Certified correlations of a spin-½ Heisenberg strip with three sites, one square and one pendant spin per cell

Each cell n ∈ ℤ has spins aₙ, bₙ and cₙ of length ½ (ħ = 1), and

H = Σₙ [aₙ·bₙ + aₙ·bₙ₊₁ + bₙ·aₙ₊₁ + bₙ·cₙ].

Bound the mean of O = aₙ·bₙ₊₁, averaged over n, in every ground state, and then other correlations.

Bounds, including those on probabilities, are rounded outwards (lower ones down, upper ones up). Widths and probabilities come from the printed bounds.

The spectrum of O runs from −0.75 to 0.25. A matrix-product state of bond dimension χ = 48 has energy at most U = −1.4252 per cell. A ground state of H is a trial state for H + tΣₙO, so if that operator's energy is at least L(t), then t⟨O⟩ ≥ L(t) − U.

For t = 1, that operator is the sum of the translates of

K = a₂·b₂ + 2 a₁·b₂ + b₂·a₃ + b₂·c₂.

The cluster also holds b₁ and c₁, which this operator leaves free but the sectors count. The sectors of K begin at −(3 + 2√6)/4 ≈ −1.975 for total spin ½, −(3 + 2√6)/4 ≈ −1.975 for 3/2, −(3 + 2√6)/4 ≈ −1.975 for 5/2 and 1.25 for 7/2. So ⟨O⟩ ≥ (−1.975 + 1.4252)/1 ≥ −0.550.

For t = −1, take

K = a₁·b₁ + b₁·a₂ + b₁·c₁.

The cluster also holds b₂, which this operator leaves free but the sectors count. The sectors of K begin at −1.25 for total spin ½, −1.25 for 3/2 and 0.75 for 5/2. So ⟨O⟩ ≤ (−1.25 + 1.4252)/(−1) ≤ −0.175.

Averaged over translations, any state's density matrix on the consecutive sites a₁, b₁, c₁, a₂, b₂, c₂, a₃, b₃, c₃, a₄, b₄ (written a₁…b₄) has equal marginals on its first and last eight spins. Minimizing the energy over all such matrices, at round values of t picked with hindsight from the optimization below, gives:

t | L(t) | ⟨O⟩
−1 | −1.201 | ≤ −0.224
−0.5 | −1.295 | ≤ −0.260
−0.2 | −1.3755 | ≤ −0.248
0.2 | −1.5124 | ≥ −0.436
0.5 | −1.637 | ≥ −0.424
1 | −1.881 | ≥ −0.456

With t optimized for each side, and shown rounded, the interval closes as follows. Each row rests on separate certificates, which are not printed. At infinite t, H drops out, which leaves a bound on O alone, such as an end of its spectrum. Widths are fractions of the operator's spectral range.

best cluster tried of each length, by L(0) | L(0) | best t (lower, upper) | ⟨O⟩ | width | time
a₁…b₂ | −1.850 | ∞, −1.12 | −0.75 to −0.188 | 56% | 0.05 s
a₁…c₂ | −1.746 | ∞, −1.017 | −0.75 to −0.196 | 55% | 0.07 s
a₁…a₃ | −1.485 | 0.826, −0.717 | −0.514 to −0.227 | 29% | 0.1 s
c₁…a₄ | −1.470 | 0.70, −0.64 | −0.486 to −0.233 | 25% | 0.2 s
c₁…b₄ | −1.462 | 0.62, −0.6095 | −0.475 to −0.237 | 24% | 0.3 s
a₁…a₄ | −1.444 | 0.434, −0.425 | −0.430 to −0.259 | 17% | 0.8 s
a₁…b₄ | −1.440 | 0.38, −0.377 | −0.420 to −0.265 | 16% | 4 s

Without any U, a₁…b₄ allows −0.75 to 0.25; with U = −0.99999 (χ = 1), −0.717 to 0.116; with U = −1.329 (χ = 2), −0.551 to −0.128; with U = −1.4185 (χ = 4), −0.436 to −0.249.

The same method bounds other means. The last two columns, from the density matrix that gives L(0) and from the trial state, are uncertified.

operator | spectral range | proved on a₁…b₄ | width | at L(0) | trial state
aₙ·bₙ | 1 | −0.425 to −0.258 | 17% | −0.343 | −0.348
aₙ·bₙ₊₁ | 1 | −0.420 to −0.265 | 16% | −0.342 | −0.323
bₙ·cₙ | 1 | −0.494 to −0.322 | 17% | −0.412 | −0.431
cₙ·aₙ₊₁ | 1 | 0.184 to 0.241 | 5.7% | 0.220 | 0.219
aₙ·cₙ | 1 | 0.182 to 0.242 | 6.0% | 0.221 | 0.225
cₙ·bₙ₊₁ | 1 | −0.252 to −0.106 | 15% | −0.179 | −0.177
bₙ·bₙ₊₁ | 1 | 0.140 to 0.225 | 8.5% | 0.189 | 0.180
cₙ·cₙ₊₁ | 1 | 0.130 to 0.239 | 11% | 0.208 | 0.201
cₙ·aₙ₊₂ | 1 | 0.141 to 0.232 | 9.1% | 0.193 | 0.182

These averages over n have consequences. The spins aₙ and bₙ are entangled for at least some n, as −0.258 < −0.25, the limit for separable states, and form a singlet with mean probability 50.8 to 67.5%. The spins aₙ and bₙ₊₁ are entangled for at least some n, as −0.265 < −0.25, and form a singlet with mean probability 51.5 to 67.0%. The spins bₙ and cₙ are entangled for at least some n, as −0.322 < −0.25, and form a singlet with mean probability 57.2 to 74.4%.